Bounds on the spin states of a ligand-bridged chain of ions of spin 1/2, 3/2 and 1/2, with a hole

The cluster has seven orbitals and eight electrons, with model parameters in eV:
- ions A and C: orbital d₁ at ε = −5; U = 8
- ligands L and M: orbital p at ε = −4; U = 4
- ion B: orbitals d₁, d₂ and d₃ at ε = −17; U = 8, J = 1
Each atom has Σ εᵢnᵢ + U Σ nᵢ↑nᵢ↓, plus Kanamori's (U − 5J/2)nᵢnⱼ − 2J Sᵢ·Sⱼ + J(c†ᵢ↑c†ᵢ↓cⱼ↓cⱼ↑ + h.c.) for each pair of its orbitals. The hopping −t Σσ (c†ᵢσ cⱼσ + h.c.) has t = 1.5 for A(d₁)–L(p), B(d₁)–L(p), B(d₁)–M(p) and C(d₁)–M(p).

E(S) is this finite model's lowest energy with total spin S, measured from −54 eV, the rounded minimum without hopping. Which spin is lowest, and how much of the Hilbert space does a proof need?

Bounds are rounded outwards (lower ones down, upper ones up, after a tiny safety margin that can shift even round values). Differences and percentages come from the printed numbers.

Write n(s) for an atom with n electrons and spin s. The atomic multiplets used below are
- A and C: 0(0) at 0; 1(1/2) at −5; 2(0) at −2
- L and M: 0(0) at 0; 1(1/2) at −4; 2(0) at −4
- B: 2(1) at −29; 3(3/2) at −36; 3(1/2) at −33; 4(1) at −33

Sort the states of spin S into classes by the multiplet on each atom, merging classes that differ by a symmetry of the bond pattern. If a state's parts have lengths xₖ, then ⟨H⟩ ≥ Σ fₖxₖ² − 2Σ τₖₗxₖxₗ, where fₖ is class k's atomic energy and τₖₗ, for l < k, is the norm of the hopping between two classes. So this comparison matrix's lowest eigenvalue bounds E(S) from below. H also conserves the parity of the electron count in each of {A(d₁), L(p), B(d₁), M(p), C(d₁)}, B(d₂) and B(d₃), so each parity sector can have its own matrix, and E(S) is at least the least of their bounds. Numerically a lowest state lies in (even, odd, odd) for S = 1 and 3. There the matrix has 44 classes for S = 1 and three classes for S = 3, of which the table lists the main ones.

class | A L B M C | f | τ to earlier rows, S = 1 | τ to earlier rows, S = 3 | x² at the bound, S = 1 | true weight
1 | 1(1/2) 2(0) 3(3/2) 1(1/2) 1(1/2) | 0 | – | – | 0.387 | 0.530
2 | 1(1/2) 1(1/2) 4(1) 1(1/2) 1(1/2) | 3 | 2.12 to 1 | 2.12 to 1 | 0.163 | 0.135
3 | 1(1/2) 2(0) 3(1/2) 1(1/2) 1(1/2) | 3 | 2.12 to 2 | no such state | 0.119 | 0.023
4 | 2(0) 1(1/2) 3(3/2) 1(1/2) 1(1/2) | 3 | 1.50 to 1 | 1.50 to 1 | 0.066 | 0.096
5 | 1(1/2) 2(0) 3(3/2) 2(0) 0(0) | 5 | 2.12 to 1 | no such state | 0.034 | 0.051
6 | 2(0) 1(1/2) 3(1/2) 1(1/2) 1(1/2) | 6 | 1.50 to 3 | no such state | 0.017 | 0.005
7 | 1(1/2) 2(0) 2(1) 2(0) 1(1/2) | 7 | 2.45 to 1, 1.73 to 3 | no such state | 0.042 | 0.028
8 | 1(1/2) 2(0) 4(1) 0(0) 1(1/2) | 7 | 1.73 to 1, 1.22 to 3 | no such state | 0.022 | 0.015
9 | 2(0) 0(0) 3(3/2) 2(0) 1(1/2) | 7 | 2.12 to 1 | no such state | 0.025 | 0.034
10 | 1(1/2) 1(1/2) 4(1) 2(0) 0(0) | 8 | 3.00 to 2, 1.50 to 5 | no such state | 0.021 | 0.019
11 | 1(1/2) 2(0) 3(1/2) 2(0) 0(0) | 8 | 2.12 to 3, 1.50 to 10 | no such state | 0.008 | 0.001
12 | 2(0) 1(1/2) 3(3/2) 2(0) 0(0) | 8 | 2.12 to 4, 1.50 to 5 | no such state | 0.006 | 0.010
13 | 2(0) 0(0) 4(1) 1(1/2) 1(1/2) | 10 | 3.00 to 2, 1.73 to 4, 1.22 to 6, 1.50 to 9 | no such state | 0.027 | 0.025
14 | 2(0) 1(1/2) 2(1) 2(0) 1(1/2) | 10 | 1.73 to 4, 1.22 to 6, 2.12 to 7, 1.50 to 9 | no such state | 0.010 | 0.007
the rest | … | … | … | … | 0.053 | 0.021

With their entries unrounded, the whole matrices' lowest eigenvalues are at least −4.386 and −1.501. Next, keep all states below a cut in f. Alone they give an upper bound. Keeping their coupling to the rest, whose own block is replaced by floors from its comparison matrix, gives a lower bound. For S = 1 the cuts keep 6, 95, 221 and 504 of 588 states. The last row is a verified diagonalization, and the others took 3.3 s in all.

method | E(0) | E(1) | E(2) | E(3)
classes by charge alone | ≥ −4.389 | ≥ −4.627 | ≥ −4.235 | ≥ −1.501
classes by multiplet | ≥ −4.331 | ≥ −5.081 | ≥ −4.070 | ≥ −1.501
classes by multiplet and parity | ≥ −3.394 | ≥ −4.386 | ≥ −3.822 | ≥ −1.501
cut at 1 eV | [−3.394, 0.001] | [−4.386, 0.001] | [−3.822, 0.001] | [−1.501, 0.001]
cut at 6 eV | [−3.394, −1.286] | [−4.332, −1.926] | [−3.408, −1.803] | [−1.501, −1.499]
cut at 10 eV | [−2.728, −2.317] | [−3.520, −2.870] | [−3.164, −2.841] | [−1.501, −1.499]
cut at 16 eV | [−2.623, −2.622] | [−3.351, −3.325] | [−3.121, −3.120] | [−1.501, −1.499]
all states | [−2.6223, −2.6222] | [−3.3502, −3.3501] | [−3.1208, −3.1207] | [−1.5001, −1.4999]

For S = 1 the multiplet bound in the sector shown misses the last row's upper end by 1.0359 eV, or 31% of |E(1)|, which measures the gain from hopping. Making the true state's couplings between classes all negative changes nothing, so the slack comes from its parts not attaining the norms and floors. Finer classes needn't help: for S = 1, splitting the charge classes by multiplet lowers the bound. The ground state is a triplet, and the quintet is 229.3 to 229.5 meV higher. Given its upper bound, the rows down to the cut at 10 eV already exclude the other spins shown.

With every hopping scaled, the bound by multiplet and parity and a numerical eigenvector give these brackets.

factor | E(0) | E(1) | E(2) | E(3) | width/|E(1)|
0.25 | [−0.1912, −0.1875] | [−0.315, −0.249] | [−0.311, −0.244] | [−0.13459, −0.13458] | 27%
0.5 | [−0.788, −0.726] | [−1.228, −0.955] | [−1.163, −0.924] | [−0.48432, −0.48431] | 29%
1.5 | [−7.177, −5.189] | [−8.429, −6.503] | [−7.039, −5.870] | [−2.67583, −2.67582] | 30%
2 | [−11.353, −8.086] | [−12.814, −10.035] | [−10.478, −8.862] | [−3.90833, −3.90832] | 28%